Frustrating spins 1/2 on a polyhedron of 2 triangles, 5 quadrilaterals and 1 hexagon

All 10 sites have spin s = 1/2. H = Σ J Sᵢ·Sⱼ over 16 bonds:
J = 2 on 3–4, 4–5, 4–10, 5–6, 6–7, 6–10
J = 1 on 1–5, 1–7, 2–3, 2–5, 3–9, 7–8, 8–10, 9–10
J = x on 1–2, 8–9
As x rises from 0, bound the first point x* at which the ground state's total spin changes.

Bounds are rounded outwards (lower ones down, upper ones up), and the intercepts and slopes of the states' lines are rounded up. Percentages come from the printed bounds.

Write H = A + xB. For x ≤ 0, Lieb–Mattis applies to the sublattices {1,2,4,6,8,9} and {3,5,7,10}, of spins 6×1/2 = 3 and 4×1/2 = 2, so S = 1. Let E be the lowest energy with S = 1, and F that of the other 5 sectors. Certified diagonalization (<0.1 s) gives, at x = 0:
S | multiplets | energy ≥ | slope ⟨B⟩ ≤
0 | 42 | −6.929 | −0.574
1 | 90 | −7.544 | 0.426
2 | 75 | −6.018 | 0.482
3 | 35 | −3.904 | 0.498
4 | 9 | −0.260 | 0.501
The one sector left out has energy ≥ 4.999.

Split B into solvable pieces:
  S₁·S₂ ≥ −(1/2)×(1/2 + 1) = −0.75; likewise S₈·S₉
So B ≥ −2×0.75 = −1.5. By Weyl, F ≥ −6.929 − 1.5x while E's state at x = 0 gives E ≤ −7.543 + 0.426x, so x* ≥ 0.614/1.926 ≥ 0.318.

E and F are concave, so they lie above their chords and below their states' lines ⟨A⟩ + x⟨B⟩. The spin holds while one of E's lines is under F's chords, and has changed once one of F's lines is under E's chords. A coarse scan first finds the spin changed at x = 1, so start there.
x = 1: E ≥ −7.17 with line −7.416 + 0.247x, and F ≥ −7.571 (S = 0) with line −6.85 − 0.719x.
  −7.543 + 0.426x minus F's chord is −0.614 at 0 and 0.454 at 1, so x* ≥ 1×0.614/1.068 ≥ 0.574.
  −6.85 − 0.719x minus E's chord is 0.694 at 0 and −0.399 at 1, so x* ≤ 1×0.694/1.093 ≤ 0.635.
x = 0.6: E ≥ −7.302 with line −7.525 + 0.375x, and F ≥ −7.297 (S = 0) with line −6.903 − 0.653x.
  [0, 0.6] is safe: at worst, at 0.6, −7.300 < −7.297.
  −7.525 + 0.375x minus F's chord is −0.003 at 0.6 and 0.421 at 1, so x* ≥ 0.6 + 0.4×0.003/0.424 ≥ 0.6028.
  −6.903 − 0.653x minus E's chord is 0.0072 at 0.6 and −0.386 at 1, so x* ≤ 0.6 + 0.4×0.0072/0.3932 ≤ 0.6074.
x = 0.61: E ≥ −7.2973 with line −7.525 + 0.3734x, and F ≥ −7.3026 (S = 0) with line −6.9028 − 0.6552x.
  −7.525 + 0.3734x minus F's chord is −0.00396 at 0.6 and 0.005374 at 0.61, so x* ≥ 0.6 + 0.01×0.00396/0.009334 ≥ 0.6042.
  −6.9028 − 0.6552x minus E's chord is 0.00608 at 0.6 and −0.005172 at 0.61, so x* ≤ 0.6 + 0.01×0.00608/0.011252 ≤ 0.6055.

So 0.6042 ≤ x* ≤ 0.6055. The width is 0.22% of the lower end, and Weyl's bound reached 53% of that end. To first order in x, S = 0 would cross at (−6.929 + 7.544)/(0.426 + 0.574) ≈ 0.615. Classical spins start to cant near 0.700. Further diagonalization finds a ground state with S = 0 at x = 0.607, 1, 1.5 and 2; S = 1 at x = 3, 5 and 10.